Bounds on the magnetization curve of the spin-1/2 Heisenberg antiferromagnet on the J₁–J₂ kagome lattice, J = (1, 1)

Spins 1/2 sit on the infinite J₁–J₂ kagome lattice. Its 2D cell has three sites (A1 to A3), and A2(1,−1) is A2 shifted by (1,−1) cells. Each cell's twelve bonds form two symmetry classes:
class 1, J₁ = 1: A1–A2, A1–A2(1,−1), A1–A3, A1–A3(0,−1), A2–A3, A2–A3(−1,0) (first neighbours, making a connected net)
class 2, J₂ = 1: A1–A2(1,0), A1–A2(0,−1), A1–A3(−1,0), A1–A3(1,−1), A2–A3(0,−1), A2–A3(−1,1) (second neighbours, making separate nets)
H = Σ J Sᵢ·Sⱼ − h Σ Sᶻᵢ counts each bond once, with ħ = 1. Bound the ground-state energy per site e at every h ≥ 0, and the field h* at which all spins become polarized.

Decimal bounds and ranges are rounded outwards (lower ends down, upper ends up). Gaps come from the rounded bounds.

Let c₁, c₂ be the mean of ⟨S·S⟩ over each class, and m that of ⟨Sᶻ⟩. Then e = 2c₁ + 2c₂ − hm. A piece with total spin T has Tᶻ ≤ T, so any rising line under its levels, plotted against T, is an operator inequality in Tᶻ. Averaged over the piece's symmetry copies, it holds for these means in any state. S₁, S₂, … are a piece's spins as listed, and a sum of spins shares its letter with its quantum number.

The bond A1–A2 has levels −3/4, 1/4 at T = 0, 1, so c₁ ≥ max[−3/4, 2m − 3/4].
The bond A1–A2(1,0) likewise gives c₂ ≥ max[−3/4, 2m − 3/4].
(a) On the square pyramid {A1, A2, A2(0,−1), A3(−1,0), A3(0,−1)}, K = S₂+S₃, L = S₄+S₅ and T = S₁+K+L give S₁·K + S₁·L + K·L = (1/2)T(T+1) − (1/2)L(L+1) − (1/2)K(K+1) − 3/8. Its lowest level for each T is −2, −1/2, 2 at T = 1/2, 3/2, 5/2, and Tᶻ averages to 5m. So
  4c₁ + 4c₂ ≥ max[−2, (15/2)m − 11/4, (25/2)m − 17/4].

Minimizing e under these, with c₁ ≤ 1/4, c₂ ≤ 1/4 and |m| ≤ 1/2, gives a broken line:
h | optimal c₁, c₂ | optimal m | e ≥
0 to 15/4 | 1/20, −11/20 | 1/10 | −1 − (1/10)h
15/4 to 25/4 | 1/40, −3/20 | 3/10 | −1/4 − (3/10)h
above 25/4 | 1/4, 1/4 | 1/2 | 1 − (1/2)h
As e is concave in h, and its slope is at least −1/2, only the corners need proof, each by a positive combination of the inequalities:
  h = 0: e = 2(c₁ + c₂) ≥ −1
  h = 15/4: e = (1/4)(8c₁ + 8c₂ − 15m) ≥ −11/8
  h = 25/4: e = (1/4)(8c₁ + 8c₂ − 25m) ≥ −17/8

Trial states give upper bounds. In the cone state the spins have azimuth 0° at A1, 120° at A2, 240° at A3 in every cell, and one polar angle θ. So e ≤ −(1/2) sin²θ + cos²θ − (1/2)h cos θ, which is least at cos θ = (1/6)h, up to 1.
State 1 has A1 down and the rest up: c₁ = −1/12, c₂ = −1/12 and m = 1/6, so e ≤ −1/3 − (1/6)h.
State 2 has all spins up: c₁ = 1/4, c₂ = 1/4 and m = 1/2, so e ≤ 1 − (1/2)h.

The pieces are added one at a time below. Gaps are relative to 0.500, the size of the trial energy at h = 0. The last column is what the inequalities allow once e is at most the trial energy, before that is rounded.
h | e ≥ from bonds | with (a) | e ≤ | gap | m over its saturated value
0 | −3.000 | −1.000 | −0.500 (cone) | 100% | ≤ 0.47
1 | −3.000 | −1.100 | −0.541 (cone) | 112% | ≤ 0.61
2 | −3.000 | −1.200 | −0.666 (state 1) | 107% | ≤ 0.69
3 | −3.000 | −1.300 | −0.875 (cone) | 85% | ≤ 0.77
4 | −3.000 | −1.450 | −1.166 (cone) | 57% | 0.08 to 0.86
5 | −3.000 | −1.750 | −1.541 (cone) | 42% | 0.26 to 0.94
6 | −3.000 | −2.050 | −2.000 (state 2) | 10% | 0.55 to 1.00

Above h = 25/4 the lower bound equals the polarized state's energy, so h* ≤ 25/4. The cone is lower than that state up to h = 6. So 6.000 ≤ h* ≤ 6.250.